Bottom of the lowest band, from local energies, in a hexagonal lattice with plane group p6mm

A particle in the infinite continuum has H = −∇² + V, where

V = 0.6 C₁
C₁ = cos x + cos y + cos(x − y)

The coordinates are the phases bᵢ·r of the cell's reciprocal basis, so ∇² = ∂x² + ∂x∂y + ∂y², with energies in units of ħ²b₁²/2m. Reciprocal vectors G = (h, j) have integer entries, and |G|² = h² + hj + j². Bound the least energy E₀, which is measured from V's mean.

Bounds are rounded outwards (lower ones down, upper ones up). Percentages come from the printed numbers.

Term by term V ≥ −(0.6×3) = −1.8, and subdividing the cell proves V ≥ v = −0.901. To improve on E₀ ≥ −0.901, write H = (∇ + ∇S)†·(∇ + ∇S) + ε, with S real and periodic. Here ε = V + ∇²S − |∇S|² is the local energy of exp(−S). The first term is nonnegative and annihilates exp(−S), so min ε ≤ E₀ ≤ max ε (Barta).

Build S from C₁. Each symmetrized wave C below has −∇²C = tC, so its coefficient in ∇Cᵢ·∇Cⱼ is that in CᵢCⱼ times (tᵢ + tⱼ − t)/2.

wave | t | size at most
C₁ | 1 | 3
C₂ = cos(2x − y) + cos(x − 2y) + cos(x + y) | 3 | 3
C₃ = cos 2x + cos 2y + cos(2x − 2y) | 4 | 3

C₁² = 3/2 + C₁ + C₂ + (1/2) C₃, so |∇C₁|² = 3/2 + (1/2) C₁ − (1/2) C₂ − (1/2) C₃

For S = s₁C₁, ε has mean −1.5 s₁², and its terms include C₁ times 0.6 − s₁ − 0.5 s₁².

The coefficient 0.6 would make ∇²S cancel V. Tuned for a term-by-term estimate, S = 0.48 C₁ gives
ε = −0.3456 + 0.0048 C₁ + 0.1152 C₂ + 0.1152 C₃.
The waves add up to at most 0.7056 in size, so E₀ ≥ −1.052, which is no better than v.

Tuned for the true minimum, S = 0.36 C₁ gives
ε = −0.1944 + 0.1752 C₁ + 0.0648 C₂ + 0.0648 C₃.
At (π, π/2), ε ≈ −0.370, and subdivision proves −0.372 ≤ ε ≤ 0.73 everywhere.

Since min ε is concave in S, it can be maximized numerically, and then proved by subdivision. The listed waves join S in order of their terms' sizes in the last ε above. The shortfall is measured from the upper end of −0.302716 ≤ E₀ ≤ −0.302715, which Ritz's method and a Schur complement give in 548 fully symmetric functions (the ground state is positive, so it has that symmetry).

waves in S | rounded coefficient of C₁ | E₀ ≥ | relative shortfall | time
C₁ | 0.36 | −0.3715 | 23% | 16 ms
+ C₂, C₃ | 0.42 | −0.3155 | 4.2% | 58 ms
+ 3 more from the previous row's ε | 0.44 | −0.3053 | 0.85% | 0.2 s
+ 6 more from the previous row's ε | 0.44 | −0.30288 | 0.055% | 3.6 s

Add one wave to C₁ and optimize again. C₃ with a rounded coefficient of 0.0092 gives E₀ ≥ −0.3354 (removing 52% of the shortfall). C₂ removes little or nothing.

Second-order perturbation theory gives −0.6²×(3/2)/1 ≈ −0.5400, which is provably too low, by about 78% of |E₀|.